Temple and Schur bounds for Fe₄ as a sulfide-bridged cubane

Sites 1, 4 are Fe²⁺ (s = 2); sites 2, 3 are Fe³⁺ (s = 5/2). H = Σ J Sᵢ·Sⱼ over 6 bonds (model values, cm⁻¹):
J = 300 on 2–3
J = 110 on 1–2
J = 100 on 1–3, 2–4, 3–4
J = 70 on 1–4
Bound E(S), the lowest energy of total spin S, and find the ground state's spin.

Bounds are rounded outwards (lower ones down, upper ones up), and the squared elements w and the terms of Schur's sum are rounded up. Errors and differences come from the printed numbers.

With S(…) summing spins, H is H₀ = 70 S₁·S₄ + 300 S₂·S₃ + 100 S(1,4)·S(2,3) plus V = 10 S₁·S₂. If S(1,4) and S(2,3) have spins a and b, H₀ has Kambe's levels ε = −15 a(a+1) + 100 b(b+1) + 50 S(S+1) − 3045. Also 10 S₁·S₂ ≥ −10×2×(5/2 + 1) = −70.

By Weyl, a sector's nth level is at least its nth ε − 70; ρ is this bound for n = 2. Its first Kambe state has ⟨H⟩ = η ≥ E, where each bond of V adds J × projection factors × the dot product of the groups it joins. V's squared elements w to other states follow from 6j symbols, and only nonzero ones are listed. Temple gives E ≥ η − Σw/(ρ − η) if η < ρ. The Schur complement gives E ≥ L if L < ρ and Σ w/(ε − 70 − L) ≤ η − L.

S = 0, 5 multiplets: (a, b) = (0, 0) at ε = −3045, (1, 1) at −2875, (2, 2) at −2535, (3, 3) at −2025, …
  η = −3045 + 0 = −3045, and ρ = −2945.
  To (1, 1) at −2875: w = 10²×35/2 = 1750
  Temple: E ≥ −3045 − 1750/100 ≥ −3062.5.
  Schur: L = −3060.2 works, as 1750/115.2 ≤ 15.191 ≤ 15.2.

S = 1, 13 multiplets: (a, b) = (1, 0) at ε = −2975, (2, 1) at −2835, (1, 1) at −2775, (0, 1) at −2745, …
  η = −2975 + 0 = −2975, and ρ = −2905.
  To (2, 1) at −2835: w = 10²×245/24 < 1021
  To (1, 1) at −2775: w = 10²×35/24 < 145.9
  To (0, 1) at −2745: w = 10²×35/6 < 583.4
  Temple: E ≥ −2975 − 1750.3/70 ≥ −3000.1.
  Schur: L = −2991.2 works, as 1021/86.2 + 145.9/146.2 + 583.4/176.2 ≤ 11.85 + 1 + 3.32 = 16.17 ≤ 16.2.

Diagonalization certifies −3055.1214 ≤ E(0) ≤ −3055.1213. Errors from that upper end, relative to η − E ≈ −3045 + 3055.1213 = 10.1213, with Schur and Ritz keeping the lowest Kambe states exactly:
  Weyl: ≥ −3115 (592%)
  Temple: ≥ −3062.5 (73%)
  1 state: ≥ −3060.2 (50%), ≤ −3045 (100%)
  2 states: ≥ −3055.137 (0.16%), ≤ −3054.99 (1.3%)
  3 states: ≥ −3055.1215 (<0.01%), ≤ −3055.1212 (<0.01%)
Second-order perturbation theory, −3045 − 1750/170 ≈ −3055.29, is too low by 1.7% of η − E.

For other spins Weyl gives E(2) ≥ −2905 from (2, 0), E(3) ≥ −2695 from (3, 0), E(4) ≥ −2415 from (4, 0), and no less for the rest. So S = 0 is lowest, by between −2991.2 + 3055.1213 = 63.9213 and −2975 + 3055.1214 = 80.1214 cm⁻¹.